Three charges in a plane, odd under reflection: a moment bootstrap for the energy, and which identities to add

Particles 1, 2 and 3 move in the xy plane with masses 1, 4 and 0.5 and charges −1, −1 and 1.5, and their centre of mass is at rest. The distances of 1 and 2 from 3 are a and b, and from each other u. Throughout, ∇² stands for Σ∇ᵢ²/mᵢ and ∇f·∇g for Σ∇ᵢf·∇ᵢg/mᵢ, summed over the moving particles. E is the lowest level with orbital angular momentum 0 whose spatial wave function is odd under y → −y. In units with ħ = 1, in which the Coulomb energy of unit charges at unit distance is 1,
  H = −∇²/2 + V, with V = −3/(2a) − 3/(2b) + 1/u.
A large variational calculation gives E ≈ −0.265360 (computed), and the continuum for this symmetry starts at −2/9 (the symmetry rules out s orbitals). The task is to prove a lower bound without a basis set.

The configurations are |a − b| ≤ u ≤ a + b. The cosines of the triangle's angles at 1, 2 and 3 are c₁ = (a² + u² − b²)/(2au), c₂ = (b² + u² − a²)/(2bu) and c = (a² + b² − u²)/(2ab). The Cartesian coordinates x₁, y₁, x₂, y₂ are measured from 3. The lowest state is unique and has no nodes beyond those that its symmetry forces, so it is χ times a function of a, b and u, where χ = x₁y₂ − y₁x₂. As ∇²χ = 0, ∇²(χf) = χΔf, where Δf = ∇²f + 2∇χ·∇f/χ. Then
  |∇a|² = 3, |∇b|² = 9/4, |∇u|² = 5/4, ∇a·∇b = 2c, ∇a·∇u = c₁, ∇b·∇u = c₂/4, Δa = 9/a, Δb = 27/(4b), Δu = 15/(4u).

Let ψ be the lowest state, ⟨X⟩ the mean of X with weight |ψ|², and g = ∇ ln(ψ/χ). For any function f, ⟨f(H − E)⟩ = 0, which after integrating by parts reads
  ⟨f|g|²/2 + f(V − E) − Δf/4⟩ = 0.
For any vector field Y, integrating by parts gives
  ⟨Y·g + div Y/2⟩ = 0,
where div includes the weight |χ|², so that div(h∇v) = ∇h·∇v + hΔv. Here Y and ∇f must stay bounded near the charges, have no jumps, and grow at most like a power, so that no boundary term is left. The bootstrap keeps a few of these identities, forgets that they come from a wave function, and allows any probability distribution of the configuration and of g that satisfies them. The bound is the lowest energy of any allowed distribution. An identity that this distribution already satisfies can't improve it alone. One that it violates may not either, if other distributions tie with it. To prove a bound, add the identities with multipliers, so that f and Y become sums, and κ multiplies the virial theorem, ⟨|g|²/2 − V′/2⟩ = 0, where V′ is the derivative of V with respect to a dilation, which multiplies each term by its degree in length. Completing the square in g gives
  ⟨f(V − E) − κV′/2 − Δf/4 + div Y/2 − |Y|²/(2(f + κ))⟩ ≤ 0, provided that f ≥ 0 and f + κ ≥ 0.
So if the function in these brackets is nowhere negative with E₀ in place of E, then (E − E₀)⟨f⟩ ≥ 0, and E ≥ E₀. “Proved” means that this was verified rigorously for all configurations by Bernstein subdivision. Proved bounds are rounded down, and the gaps and their percentages come from the bounds and E as printed. Limits are for ε → 0⁺, and a vanishing probability can still add to a mean that is large there. The distributions are rounded, so they meet even the kept identities only to within about 3% of their terms.

Each round scans a list of 28 simple identities for single additions, taking each f with its matching Y. It also looks for groups, by adding all the identities up to some degree and, if they gain, dropping the least useful in turn. It sets aside additions that gain too little, are numerically doubtful, or would bring more than 8 new identities or 20 in all. Of the rest it keeps the one with the largest estimate of ln(old gap/new gap)/(n + 1), even if another has a better bound. Here n is the number of identities added, and the gap is to the computed E. Any other additions shown are picked afterwards, and only if their bounds are worse and don't nearly tie. The tests on the distributions also come afterwards, and play no part in the choice.

Start with (1), (2) and (3):
  (1) f = 1: ⟨|g|²⟩/2 − 3⟨1/a⟩/2 − 3⟨1/b⟩/2 + ⟨1/u⟩ − E = 0.
  (2) Y = ∇a: ⟨∇a·g⟩ + 9⟨1/a⟩/2 = 0.
  (3) Y = ∇b: ⟨∇b·g⟩ + 27⟨1/b⟩/8 = 0.
With f = 1 and Y = 0.334∇a + 0.445∇b, E ≥ −0.69 is proved, which leaves a gap of 0.42 to the computed E.
The allowed distribution with the lowest energy is about this one (computed), which no wave function has:
  probability 1 at a = 1/ε + 5, b = 5, u = 1/ε (particle 1 far away, in line on the same side of 3), with g = −0.334∇a − 0.445∇b
  probability 0.42ε at a = ε, b = 5 + ε, u = 5 (particle 1 at 3, in line on the same side of 3), with g = −0.334∇a − 0.445∇b
  probability 0.29ε at a = 5 + ε, b = ε, u = 5 (particle 2 at 3, in line on the same side of 3), with g = −0.334∇a − 0.445∇b

Round 1. Some of the candidate identities, tested on this distribution with E = −0.69:
  (4) Y = ∇u: ⟨∇u·g⟩ + 15⟨1/u⟩/8 = 0.
    Here the left side is −0.223 + 0 ≈ −0.223.
  (5) f = u: ⟨u|g|²⟩/2 − 15⟨1/u⟩/16 + 1 − 3⟨u/a⟩/2 − 3⟨u/b⟩/2 − E⟨u⟩ = 0.
    Here the left side tends to +∞.
  (6) Y = u∇b: ⟨u∇b·g⟩ + 27⟨u/b⟩/8 + ⟨c₂⟩/8 = 0.
    Here the left side tends to −∞.
  (7) Y = b∇a: ⟨b∇a·g⟩ + 9⟨b/a⟩/2 + ⟨c⟩ = 0.
    Here the left side is −9.46 + 9.45 + 1.00 ≈ 0.99.
  (8) Y = b∇b: ⟨b∇b·g⟩ + 9/2 = 0.
    Here the left side is −8.35 + 4.50 ≈ −3.85.
  (9) f = a: ⟨a|g|²⟩/2 − 9⟨1/a⟩/4 − 3/2 − 3⟨a/b⟩/2 + ⟨a/u⟩ − E⟨a⟩ = 0.
    Here the left side tends to +∞.
  (10) Y = a∇b: ⟨a∇b·g⟩ + 27⟨a/b⟩/8 + ⟨c⟩ = 0.
    Here the left side tends to −∞.
  (11) f = b: ⟨b|g|²⟩/2 − 27⟨1/b⟩/16 − 3/2 − 3⟨b/a⟩/2 + ⟨b/u⟩ − E⟨b⟩ = 0.
    Here the left side is 3.44 − 0.83 − 1.50 − 3.15 + 0 + 3.45 ≈ 1.41.
  (12) The virial theorem, from ⟨[H, G]⟩ = 0 for the generator G of dilations: ⟨|g|²⟩/2 − 3⟨1/a⟩/4 − 3⟨1/b⟩/4 + ⟨1/u⟩/2 = 0.
    Here the left side is 0.687 − 0.315 − 0.368 + 0 ≈ 0.004.
Adding identities to those kept so far would give (computed):
  (4), (5), (6), (7), (8), (9) and (10): E ≥ −0.31
  (7), (8) and (11): no gain (meaning under about 1% of what is left to gain)
  (4): no gain
  (12): no gain
Keep (4), (5), (6), (7), (8), (9) and (10). Leaving one of them out would give, for example (computed):
  (4), (5), (6), (7), (8) and (9) alone: E ≥ −0.35
  (4), (5), (6), (7), (9) and (10) alone: E ≥ −0.40
With f = 1 + 0.24a + 0.16u and Y = (0.47 + 0.072b)∇a + (0.48 + 0.12a − 0.07b + 0.07u)∇b + 0.4∇u, E ≥ −0.313 is proved, which leaves a gap of 0.048.
The allowed distribution with the lowest energy is about this one (computed), which no wave function has:
  probability 0.62 at a = 2.76, b = 4.9, u = 5.58 (89° apart as seen from 3), with g = −0.322∇a − 0.336∇b − 0.157∇u
  probability 0.38 at a = 9.47, b = 2.34, u = 7.13 (in line on the same side of 3), with g = −0.145∇a − 0.442∇b − 0.091∇u
  probability 0.78ε² at a = 1/ε², b = 1/ε² + 1/ε, u = 1/ε (both far away, in line on the same side of 3), with g = −0.3∇a − 0.208∇b
  probability 0.18ε² at a = 1.2/ε, b = 1/ε² + 1/ε, u = 1/ε² + 0.2/ε (both far away, 48° apart as seen from 3), with g = −0.45∇a
  probability 0.023ε² at a = 1/ε, b = 1/ε² + 1/ε, u = 1/ε² (both far away, in line on the same side of 3), with g = −0.45∇a

Round 2. Some of the candidate identities, tested on this distribution with E = −0.313:
  (13) Y = b∇u: ⟨b∇u·g⟩ + 15⟨b/u⟩/8 + ⟨c₂⟩/8 = 0.
    Here the left side is −1.16 + 1.25 + 0.02 ≈ 0.11.
  (14) Y = a∇a: ⟨a∇a·g⟩ + 6 = 0.
    Here the left side is −7.90 + 6.00 ≈ −1.90.
  (15) Y = u∇a: ⟨u∇a·g⟩ + 9⟨u/a⟩/2 + ⟨c₁⟩/2 = 0.
    Here the left side is −7.74 + 6.93 + 0.34 ≈ −0.47.
Adding identities to those kept so far would give (computed):
  (13): no gain
  (14): E ≥ −0.302
  (15): E ≥ −0.310
Keep (14). With f = 1 + 0.09a + 0.134u and Y = (0.385 − 0.017a + 0.05b)∇a + (0.52 + 0.06a − 0.05b + 0.04u)∇b + 0.3∇u, E ≥ −0.303 is proved, which leaves a gap of 0.038.

Round 3. Some of the candidate identities:
  (16) f = ab: ⟨ab|g|²⟩/2 − 27⟨a/b⟩/16 − 9⟨b/a⟩/4 − 3⟨a⟩/2 + ⟨ab/u⟩ − 3⟨b⟩/2 − ⟨c⟩ − E⟨ab⟩ = 0.
  (17) Y = ab∇a: ⟨ab∇a·g⟩ + 6⟨b⟩ + ⟨ac⟩ = 0.
  (18) Y = ab∇b: ⟨ab∇b·g⟩ + 9⟨a⟩/2 + ⟨bc⟩ = 0.
Adding identities to those kept so far would give (computed):
  (13): no gain
  (16), (17) and (18): E ≥ −0.294
  (12): E ≥ −0.301
  (11): no gain
Keep (16), (17) and (18). With f = 1 + 0.102a + 0.112u + 0.002ab and Y = (0.403 − 0.014a + 0.044b − 0.0001ab)∇a + (0.445 + 0.09a − 0.023b + 0.009u − 0.0005ab)∇b + 0.3∇u, E ≥ −0.295 is proved, which leaves a gap of 0.030.
One more round was tried, but did not end in a better proved bound.

With 14 identities, the gap is 7.0% of the first one, and 69% of the binding energy.